Closed-walk bounds for the Γ-matrix Kitaev model on a modulated hyperkagome lattice, K = (2, 1, 3, 1)

Spins 3/2, each with five anticommuting Hermitian matrices Γ that square to 1, sit on an infinite hyperkagome lattice with a periodic pattern of couplings. Its 3D cell has six sites (A1 to A4, B, C), and B(0,0,1) is B shifted by (0,0,1) cells. Each cell's twelve bonds form four symmetry classes:
class 1, K₁ = 2: A1–A3, A2–A4 (making dimers)
class 2, K₂ = 1: A1–B, A2–B(0,0,1), A3–B, A4–B(0,0,1) (making four-arm stars)
class 3, K₃ = 3: A1–C, A2–C, A3–C(0,1,0), A4–C(−1,0,0) (making four-arm stars)
class 4, K₄ = 1: A1–A2, A3–A4(1,1,0) (making dimers)
A site uses a different Γ for each of its bonds in H = Σ K ΓᵢΓⱼ. Bound the ground-state energy per site, e, without assuming a flux sector.

Bounds are rounded outwards (lower ones down, upper ones up). Gaps come from the printed bounds.

Kitaev's mapping turns H into free Majorana fermions with conserved bond signs uᵢⱼ = −uⱼᵢ = ±1. For the best signs, e = −⟨|ε|⟩/2, averaged over the eigenvalues ε of Mᵢⱼ = iKuᵢⱼ. Row sums show |ε| ≤ 12. The moments μₙ = ⟨εⁿ⟩ count closed walks, and odd loops cancel against their reverses. Let w₁, w₂, w₃ be the mean product of iu around these loops, from −1 (π flux) to 1:
w₁: A1–A3–A4(1,1,0)–A2(1,1,0)–C(1,1,0)–A3(1,0,0)–A1(1,0,0)–A2(1,0,0)–A4(1,0,0)–C, one decagon a cell
w₂: A1–B–A2(0,0,−1)–C(0,0,−1)–A4(1,0,−1)–B(1,0,0)–A1(1,0,0)–A2(1,0,0)–A4(1,0,0)–C, four decagons a cell
w₃: A1–A2–B(0,0,1)–A3(0,0,1)–A4(1,1,1)–A2(1,1,1)–A1(1,1,1)–B(1,1,1)–A4(1,1,0)–A3, one decagon a cell
With ΣK² = 15 at A1, 4 at B and 36 at C,
  μ₂ = 50/3
  μ₄ = 1850/3
  μ₆ = 78740/3
  μ₈ = 3483098/3
  μ₁₀ = 157112600/3 + 4320w₁ + 2160w₂ + (40/3)w₃
  μ₁₂ = 7189550864/3 + 715392w₁ + 324000w₂ + 1792w₃ + 1541460v
where −1 ≤ v ≤ 1 averages the 270 further loops a cell that 12 steps can trace.

Cauchy–Schwarz gives e ≥ −√μ₂/2 ≥ −2.0413. An even polynomial that touches t = |ε| from above at 2 and 13/2 uses more:
  230516 + 76605t² − 1688t⁴ + 16t⁶ − 255476t = (t − 2)²(2t − 13)²(341 + 68t + 4t²) ≥ 0.
Averaging gives 255476⟨|ε|⟩ ≤ 2658838/3 for any flux. So e ≥ −102263/58956 > −1.7346.

For a trial sector, take u = 1 along each bond as listed, but −1 on A2–B(0,0,1) and A1(0,1,0)–A3(0,1,0), repeated by (1,1,1), (1,−1,0) and (0,0,1). Then w₁ = 1, w₂ = 0 and w₃ = 1, and this sector has μ₄ = 1850/3 and μ₆ = 78740/3. Hölder's inequality gives e ≤ −√(μ₂³/μ₄)/2 ≤ −1.3699, and polynomials under |ε| of degree 8, 12 and 32 give −1.5450, −1.6072 and −1.6505. An uncertified band sum is −1.6610.

Any even polynomial above |ε| on [0, 12] bounds e from below once every loop is given its worst flux. A linear program picks one of each degree, and Sturm's theorem checks it. The last two columns describe the uncertified optimum, and like the gap they use the loop relations.
degree | loop types | e ≥ | with loop relations | relative gap to −1.6505 | touches at t | w₁, w₂, w₃
2 | 0 | −2.0413 | −2.0413 | 24% | 4.1 | –
4 | 0 | −1.9558 | −1.9558 | 18% | 3.7, 12.0 | –
6 | 0 | −1.7343 | −1.7343 | 5.1% | 2.0, 6.6 | –
8 | 0 | −1.7285 | −1.7285 | 4.7% | 1.9, 6.5, 12.0 | –
10 | 3 | −1.7053 | −1.7053 | 3.3% | 1.6, 5.0, 6.8 | 1, 1, 1
12 | 78 | −1.7034 | −1.7032 | 3.2% | 1.6, 4.8, 6.8, 12.0 | 1, 0.78, 0
14 | 411 | −1.6887 | −1.6854 | 2.1% | 1.2, 3.1, 6.2, 7.0 | 1, 0, 0
The 2388 loop relations at degree 14 are among the linear inequalities that follow when two loops' signs fix that of a third.

The best lower bound is the table's entry for degree 14 with loop relations, from a separate polynomial that isn't printed. So −1.6854 ≤ e ≤ −1.6505. The 0.0349 between the bounds is too wide for this energy argument to fix the sign of w₁, w₂ or w₃.